LiHe₂⁶⁺ as a symmetric line: a lower bound from the local energy of a combination of Slater functions

An electron moves around these fixed nuclei, with positions (x, y, z) in bohr:
  1: charge 3 at (0, 0, 0)
  2: charge 2 at (0, 0, 1.4)
  3: charge 2 at (0, 0, −1.4)
E is the ground-state energy. In atomic units, without the constant repulsion between the nuclei, H = −∇²/2 + V, where V is the sum over the nuclei of −(charge)/(distance from the nucleus). Write Δ for ∇².
A variational calculation with many Gaussians gives E ≈ −7.381 (computed). The task is to prove a lower bound without a basis set.

Terms that are alike share a coefficient, and are written as sums:
  Σ is over all the nuclei
  Σ_A is over nucleus 1
  Σ_B is over nuclei 2 and 3
  Σ_K is over the pairs (1, 2) and (1, 3), 1.4 apart
  Σ_L is over the pair (2, 3), 2.8 apart
  Σ_T is over the triple (1, 2, 3)
Inside a sum, a, b and d are the electron's distances from the first, second and third nucleus. So |∇a| = 1 and Δa = 2/a, and c = ∇a·∇b is the cosine of the angle between the directions to the two nuclei. Also r² = x² + y² + z².

For a positive function P, which may have cusps but no kink across a surface, the local energy of φ = P is
  W = Hφ/φ = V − ΔP/(2P).
For any state ψ, integration by parts gives ⟨ψ|H − W|ψ⟩ = ∫|∇ψ − ψ∇φ/φ|²/2 ≥ 0, so E ≥ inf W (Barta's inequality). If P is a linear combination of fixed functions, W ≥ a given bound is one linear constraint on the coefficients for each point, so the best bound comes from linear programs, and needs no integrals. Only a few constraints are active. Adding a multiple of f to P changes W at the rate ((V − W)f − Δf/2)/P. The sum of these rates, weighted by the active constraints' Lagrange multipliers, is the rate at which the best bound starts to change, so it gives the coefficient's sign. The exception is an f that outgrows P far away, as a negative coefficient would then make P negative. Limits are for ε → 0⁺. Where W diverges, the constraint is that its leading coefficient is not negative, and the rates are those of that coefficient. The rates use the printed coefficients. Multipliers and optimized values are only computed. The multipliers add up to 1, apart from those where W diverges, and negligible ones are left out. “Proved” means that P > 0 and W ≥ the bound were verified for all configurations by interval arithmetic on boxes, with 1/r as a coordinate far away, and with each pole bounded through its coefficient. Proved bounds are rounded down, and the gaps and their percentages come from the bounds and E as printed.

Far away, W tends to −k²/2 if P falls off as exp(−kr), so the bound can only approach E if k ≤ √(−2E) ≈ 3.84. Start with equal orbitals on all the nuclei, P = Σ(exp(−3.6a)). At a nucleus, W has a pole with coefficient 3.6/P minus the charge. For one nucleus of each kind:
  nucleus 1: P ≈ 1.013, coefficient 0.554
  nucleus 2: P ≈ 1.007, coefficient 1.575
No pole is negative, and E ≥ −9.6 is proved, which leaves a gap of 2.2 to the computed E. W is lowest at (0, 0, 0.64), 0.64 from nucleus 1, which is constraint (1).

Each new term comes from a scan of simple ones, with exponents and constants sized from the variational calculation. Every candidate in turn is added, with all the coefficients roughly optimized, and is set aside if that fails or makes them very large. One of the rest is picked by how close its bound comes to the computed E, with a penalty for a long formula. The other candidates shown are sampled afterwards, favouring those that gain, but leaving out any that beat it or nearly tie. Pairs of the candidates shown are tried too, though some may be skipped. A pair is kept only if it looks clearly better than those tried that include the term picked and have no tiny coefficient. The search also tries dropping a term that it added earlier. These tries are reported only when they are adopted.

Round 1. About 80 candidates are tried for a term βf, including these:
  f = Σ_K(exp(−2.88a − 0.72b)), Δf = Σ_K((−5.76/a − 1.44/b + 0.5184(17 + 8c)) exp(−2.88a − 0.72b)).
  f = Σ_T((a + b + d) exp(−1.2a − 1.2b − 1.2d)). It outgrows P far away, so β ≥ 0.
  f = Σ_A(a² exp(−3.6a)), Δf = Σ_A((6 − 21.6a + 12.96a²) exp(−3.6a)). It outgrows P far away, so β ≥ 0.
  f = Σ_L((a² − b²) exp(−6a) + (b² − a²) exp(−6b)), Δf = Σ_L((−36a + 12b²/a + 36a² − 36b² + 24bc) exp(−6a) + (12a²/b − 36b − 36a² + 24ac + 36b²) exp(−6b)).
  f = Σ_K((a + b) exp(−1.8a − 1.8b)), Δf = Σ_K((2/a − 3.6(a + b)/a + 2/b − 3.6(a + b)/b − 7.2(1 + c) + 6.48(1 + c)(a + b)) exp(−1.8a − 1.8b)). It outgrows P far away, so β ≥ 0.
  f = exp(−6√(0.2 + r²)), Δf = (36r²/(0.2 + r²) + 6r²/((0.2 + r²)√(0.2 + r²)) − 18/√(0.2 + r²)) exp(−6√(0.2 + r²)).
  f = Σ_A(exp(−6a)), Δf = Σ_A((36 − 12/a) exp(−6a)).
With all the coefficients optimized again:
  f | rate at (1) | best β | bound
  Σ_K(exp(−2.88a − 0.72b)) | 2.3 | 6.3 | −7.77
  Σ_T((a + b + d) exp(−1.2a − 1.2b − 1.2d)) | 1.3 | 1.7 | −8.29
  Σ_A(a² exp(−3.6a)) | 1.1 | 0.96 | −8.70
  Σ_L((a² − b²) exp(−6a) + (b² − a²) exp(−6b)) | 4.1 | 0.051 | −9.33
  Σ_K((a + b) exp(−1.8a − 1.8b)) | 3.0 | 0.84 | −8.34
  exp(−6√(0.2 + r²)) | −0.11 | −1.8 | −9.35
  Σ_A(exp(−6a)) | −0.96 | −0.19 | −9.34
Keep Σ_K(exp(−2.88a − 0.72b)), so that P = Σ(exp(−3.6a)) + β Σ_K(exp(−2.88a − 0.72b)).
With β = 6, E ≥ −7.78 is proved, which leaves a gap of 0.40.
At the optimum, the active constraints are:
  (1) (0.85, 0, 1.03), 0.93 from nucleus 2: multiplier 1
  (2) (ε, 0, 0), on nucleus 1: the coefficient of 1/ε in W, multiplier 0.78

Round 2. About 70 candidates are tried for a term γf, including these:
  f = Σ_K(exp(−1.8a − 1.8b)/(a + b)), Δf = Σ_K((−3.6/(a(a + b)) − 3.6/(b(a + b)) + 6.48(1 + c)/(a + b) − 2/(a(a + b)²) − 2/(b(a + b)²) + 7.2(1 + c)/(a + b)² + 4(1 + c)/(a + b)³) exp(−1.8a − 1.8b)).
  f = Σ_L(ab exp(−3a − 3b)), Δf = Σ_L((2a/b + 2b/a − 6a(2 + c) − 6b(2 + c) + 2c + 18ab(1 + c)) exp(−3a − 3b)).
  f = Σ_T(exp(−1.2a − 1.2b − 1.2d)).
  f = Σ_B(exp(−3.6a)), Δf = Σ_B((12.96 − 7.2/a) exp(−3.6a)).
  f = Σ_T((a + b + d) exp(−1.2a − 1.2b − 1.2d)). It outgrows P far away, so γ ≥ 0.
  f = Σ_K(exp(−3.6a − 1.8b)), Δf = Σ_K((−7.2/a − 3.6/b + 3.24(5 + 4c)) exp(−3.6a − 1.8b)).
With all the coefficients optimized again:
  f | rates at (1), (2) | weighted sum | best γ | bound
  Σ_K(exp(−1.8a − 1.8b)/(a + b)) | −0.0039, −0.010 | −0.012 | no gain (meaning under about 1% of what is left to gain)
  Σ_L(ab exp(−3a − 3b)) | 0.00074, −0.00025 | 0.00055 | 64 | −7.755
  Σ_T(exp(−1.2a − 1.2b − 1.2d)) | 0.034, −0.012 | 0.025 | 4.7 | −7.628
  Σ_B(exp(−3.6a)) | −0.0015, −0.0072 | −0.0071 | no gain
  Σ_T((a + b + d) exp(−1.2a − 1.2b − 1.2d)) | 0.26, −0.039 | 0.23 | 0.96 | −7.634
  Σ_K(exp(−3.6a − 1.8b)) | −0.037, 0.018 | −0.023 | −1.5 | −7.747
Keep Σ_T(exp(−1.2a − 1.2b − 1.2d)), so that P = Σ(exp(−3.6a)) + β Σ_K(exp(−2.88a − 0.72b)) + γ Σ_T(exp(−1.2a − 1.2b − 1.2d)).
With γ = 4.7 and β = 3, E ≥ −7.63 is proved, which leaves a gap of 0.25.
At the optimum, the active constraints are:
  (1) (0.42, 0, 0), 0.42 from nucleus 1: multiplier 0.87
  (2) (0.89, 0, 0.99), 0.98 from nucleus 2: multiplier 0.13
  (3) (ε, 0, 0), on nucleus 1: the coefficient of 1/ε in W, multiplier 0.71

Round 3. So far k = 3.6. Try other values in P = Σ(exp(−ka)) + β Σ_K(exp(−0.8ka − 0.2kb)) + γ Σ_T(exp(−ka/3 − kb/3 − kd/3)), with k/3 rounded up to two digits, optimizing the coefficients for each:
  k = 2.7: −9.503
  k = 3: −8.752
  k = 3.3: −7.983
  k = 3.6: −7.628
  k = 3.8: −8.008
So k stays at 3.6.

Round 4. About 70 candidates are tried for a term δf, including these:
  f = Σ_K(exp(−1.8a − 1.8b)), Δf = Σ_K((−3.6/a − 3.6/b + 6.48(1 + c)) exp(−1.8a − 1.8b)).
  f = Σ_T(abd exp(−1.2a − 1.2b − 1.2d)). It outgrows P far away, so δ ≥ 0.
  f = Σ_K(b exp(−3.6a)), Δf = Σ_K((2/b − 7.2b/a + 12.96b − 7.2c) exp(−3.6a)). It outgrows P far away, so δ ≥ 0.
  f = z² exp(−3.6√(0.2 + r²))/(0.2 + r²), Δf = (2/(0.2 + r²) − 25.2z²/((0.2 + r²)√(0.2 + r²)) − 14z²/(0.2 + r²)² + 12.96r²z²/(0.2 + r²)² + 18r²z²/((0.2 + r²)²√(0.2 + r²)) + 8r²z²/(0.2 + r²)³) exp(−3.6√(0.2 + r²)).
With all the coefficients optimized again:
  f | rates at (1), (2), (3) | weighted sum | best δ | bound
  Σ_K(exp(−1.8a − 1.8b)) | −0.065, 0.24, −0.057 | −0.066 | no gain
  Σ_T(abd exp(−1.2a − 1.2b − 1.2d)) | −0.025, 0.36, −0.020 | 0.011 | no gain
  Σ_K(b exp(−3.6a)) | 0.055, −0.12, 0.50 | 0.39 | 2.0 | −7.545
  z² exp(−3.6√(0.2 + r²))/(0.2 + r²) | −0.31, 0.022, 0 | −0.27 | −0.29 | −7.570
Keep Σ_K(b exp(−3.6a)), so that P = Σ(exp(−3.6a)) + β Σ_K(exp(−2.88a − 0.72b)) + γ Σ_T(exp(−1.2a − 1.2b − 1.2d)) + δ Σ_K(b exp(−3.6a)).
With δ = 2, γ = 26 and β = 6, E ≥ −7.549 is proved, which leaves a gap of 0.17.
At the optimum, the active constraints are:
  (1) (0.32, 0, 0.08), 0.33 from nucleus 1: multiplier 0.83
  (2) (0.55, 0, 1.14), 0.61 from nucleus 2: multiplier 0.17

Round 5. About 70 candidates are tried for a term ηf, including these:
  f = Σ_K(exp(−0.72a − 2.88b)), Δf = Σ_K((−1.44/a − 5.76/b + 0.5184(17 + 8c)) exp(−0.72a − 2.88b)).
  f = exp(−6√(0.2 + r²)).
  f = Σ_K((b − a) exp(−3.6b)), Δf = Σ_K((−2/a + 2/b − 14.4 + 7.2a/b − 12.96a + 12.96b + 7.2c) exp(−3.6b)).
  f = Σ_T(abd exp(−1.2a − 1.2b − 1.2d)). It outgrows P far away, so on its own it needs η ≥ 0.
  f = Σ_A(exp(−6a)).
With all the coefficients optimized again:
  f | rates at (1), (2) | weighted sum | best η | bound
  Σ_K(exp(−0.72a − 2.88b)) | −0.029, 0.32 | 0.030 | 2.3 | −7.534
  exp(−6√(0.2 + r²)) | 0.030, −0.0074 | 0.024 | 4.3 | −7.455
  Σ_K((b − a) exp(−3.6b)) | −0.010, 0.60 | 0.094 | 0.28 | −7.533
  Σ_T(abd exp(−1.2a − 1.2b − 1.2d)) | −0.018, 0.039 | −0.0083 | no gain
  Σ_A(exp(−6a)) | −0.13, −0.014 | −0.11 | −0.41 | −7.494
Some of their pairs, including the one that looked best, as ηf + ζg:
  f | g | best η, ζ | bound
  exp(−6√(0.2 + r²)) | Σ_T(abd exp(−1.2a − 1.2b − 1.2d)) | 4.6, 0.21 | −7.455
  Σ_K(exp(−0.72a − 2.88b)) | Σ_K((b − a) exp(−3.6b)) | −0.60, 0.31 | −7.532
  Σ_K((b − a) exp(−3.6b)) | Σ_A(exp(−6a)) | 0.32, −0.68 | −7.430
  exp(−6√(0.2 + r²)) | Σ_K((b − a) exp(−3.6b)) | 5.4, 0.18 | −7.449
Keep Σ_K((b − a) exp(−3.6b)) and Σ_A(exp(−6a)), so that P = Σ(exp(−3.6a)) + β Σ_K(exp(−2.88a − 0.72b)) + γ Σ_T(exp(−1.2a − 1.2b − 1.2d)) + δ Σ_K(b exp(−3.6a)) + η Σ_K((b − a) exp(−3.6b)) + ζ Σ_A(exp(−6a)).
With ζ = −0.68, η = 0.32, δ = 1.82, γ = 17 and β = 5.55, E ≥ −7.431 is proved, which leaves a gap of 0.050.
At the optimum, the active constraints are:
  (1) (0.34, 0, 0.21), 0.40 from nucleus 1: multiplier 0.87
  (2) (0.71, 0, 1.15), 0.75 from nucleus 2: multiplier 0.11
  (3) (0, 0, 2.09), 0.69 from nucleus 2: multiplier 0.02
  (4) (ε, 0, 0), on nucleus 1: the coefficient of 1/ε in W, multiplier 0.52

Round 6. About 55 candidates are tried for a term κf, including these:
  f = Σ_K(exp(−3.6b)/(0.5 + a)), Δf = Σ_K((−7.2/(b(0.5 + a)) + 12.96/(0.5 + a) − 2/(a(0.5 + a)²) + 7.2c/(0.5 + a)² + 2/(0.5 + a)³) exp(−3.6b)).
  f = Σ_A(a² exp(−6a)), Δf = Σ_A((6 − 36a + 36a²) exp(−6a)).
  f = Σ_A(a exp(−10a)), Δf = Σ_A((2/a − 40 + 100a) exp(−10a)).
  f = Σ_A(a² exp(−3.6a)). It outgrows P far away, so κ ≥ 0.
  f = Σ_L(b² exp(−3.6a) + a² exp(−3.6b)), Δf = Σ_L((6 − 7.2b²/a + 12.96b² − 14.4bc) exp(−3.6a) + (6 − 7.2a²/b + 12.96a² − 14.4ac) exp(−3.6b)). It outgrows P far away, so κ ≥ 0.
  f = Σ_K(exp(−3.6b)/(1 + a)), Δf = Σ_K((−7.2/(b(1 + a)) + 12.96/(1 + a) − 2/(a(1 + a)²) + 7.2c/(1 + a)² + 2/(1 + a)³) exp(−3.6b)).
  f = Σ_A(exp(−10a)), Δf = Σ_A((100 − 20/a) exp(−10a)).
With all the coefficients optimized again:
  f | best κ | bound
  Σ_K(exp(−3.6b)/(0.5 + a)) | −0.34 | −7.424
  Σ_A(a² exp(−6a)) | 0.86 | −7.411
  Σ_A(a exp(−10a)) | −0.32 | −7.413
  Σ_A(a² exp(−3.6a)) | no gain
  Σ_L(b² exp(−3.6a) + a² exp(−3.6b)) | 0.022 | −7.426
  Σ_K(exp(−3.6b)/(1 + a)) | −0.52 | −7.424
  Σ_A(exp(−10a)) | 0.085 | −7.412
Keep Σ_A(a² exp(−6a)), so that P = Σ(exp(−3.6a)) + β Σ_K(exp(−2.88a − 0.72b)) + γ Σ_T(exp(−1.2a − 1.2b − 1.2d)) + δ Σ_K(b exp(−3.6a)) + η Σ_K((b − a) exp(−3.6b)) + ζ Σ_A(exp(−6a)) + κ Σ_A(a² exp(−6a)).
With κ = 0.86, ζ = −0.6, η = 0.33, δ = 1.56, γ = 15.15 and β = 4.71, E ≥ −7.413 is proved, which leaves a gap of 0.032.
At the optimum, the active constraints are:
  (1) (0.28, 0, 0), 0.28 from nucleus 1: multiplier 0.4
  (2) (0.3, 0, 0.34), 0.45 from nucleus 1: multiplier 0.27
  (3) (0.56, 0, 0.84), 0.79 from nucleus 2: multiplier 0.25
  (4) (0.07, 0, 0), 0.070 from nucleus 1: multiplier 0.04
  (5) (0, 0, 2.13), 0.73 from nucleus 2: multiplier 0.04

Round 7. About 55 candidates are tried for a term νf, including these:
  f = Σ_B(a exp(−10a)), Δf = Σ_B((2/a − 40 + 100a) exp(−10a)).
  f = Σ_L((a − b)² exp(−1.8a − 1.8b)), Δf = Σ_L((4(a − b)/a − 3.6(a − b)²/a − 4(a − b)/b − 3.6(a − b)²/b + 4(1 − c) + 6.48(1 + c)(a − b)²) exp(−1.8a − 1.8b)).
  f = Σ_L(b² exp(−3.6a) + a² exp(−3.6b)). It outgrows P far away, so ν ≥ 0.
  f = Σ_B(a² exp(−6a)), Δf = Σ_B((6 − 36a + 36a²) exp(−6a)).
  f = Σ_A(a exp(−6a)), Δf = Σ_A((2/a − 24 + 36a) exp(−6a)).
  f = Σ_K((b² − a²) exp(−6b)), Δf = Σ_K((12a²/b − 36b − 36a² + 24ac + 36b²) exp(−6b)).
  f = Σ_L((a + b) exp(−1.8a − 1.8b)), Δf = Σ_L((2/a − 3.6(a + b)/a + 2/b − 3.6(a + b)/b − 7.2(1 + c) + 6.48(1 + c)(a + b)) exp(−1.8a − 1.8b)).
With all the coefficients optimized again:
  f | rates at (1), (2), (3), (4), (5) | weighted sum | best ν | bound
  Σ_B(a exp(−10a)) | −0.000020, −0.00028, −0.014, −0.000024, −0.19 | −0.011 | −0.32 | −7.408
  Σ_L((a − b)² exp(−1.8a − 1.8b)) | −0.0060, −0.0082, 0.039, −0.0036, −0.0025 | 0.0049 | 7.0 | −7.402
  Σ_L(b² exp(−3.6a) + a² exp(−3.6b)) | −0.10, −0.27, −1.8, −0.17, 47 | 1.3 | 0.016 | −7.406
  Σ_B(a² exp(−6a)) | −0.0027, −0.0049, 0.010, −0.0055, 0.44 | 0.017 | 0.24 | −7.409
  Σ_A(a exp(−6a)) | 0.083, 0.019, −0.028, −0.58, −0.0011 | 0.0081 | 0.80 | −7.409
  Σ_K((b² − a²) exp(−6b)) | −0.0023, 0.00044, 0.26, −0.0053, 2.6 | 0.17 | 0.020 | −7.409
  Σ_L((a + b) exp(−1.8a − 1.8b)) | −0.019, −0.0015, 0.058, −0.092, 0.017 | 0.0035 | 0.74 | −7.410
Keep Σ_L((a − b)² exp(−1.8a − 1.8b)), so that P = Σ(exp(−3.6a)) + β Σ_K(exp(−2.88a − 0.72b)) + γ Σ_T(exp(−1.2a − 1.2b − 1.2d)) + δ Σ_K(b exp(−3.6a)) + η Σ_K((b − a) exp(−3.6b)) + ζ Σ_A(exp(−6a)) + κ Σ_A(a² exp(−6a)) + ν Σ_L((a − b)² exp(−1.8a − 1.8b)).
With ν = 7, κ = 2.7, ζ = −1.37, η = 0.13, δ = 4.03, γ = 31.2 and β = 12.8, E ≥ −7.403 is proved, which leaves a gap of 0.022.

In all, P = Σ(exp(−3.6a)) + 12.8 Σ_K(exp(−2.88a − 0.72b)) + 31.2 Σ_T(exp(−1.2a − 1.2b − 1.2d)) + 4.03 Σ_K(b exp(−3.6a)) + 0.13 Σ_K((b − a) exp(−3.6b)) − 1.37 Σ_A(exp(−6a)) + 2.7 Σ_A(a² exp(−6a)) + 7 Σ_L((a − b)² exp(−1.8a − 1.8b))
gives E ≥ −7.403. The gap is 0.30% of the binding energy, −E.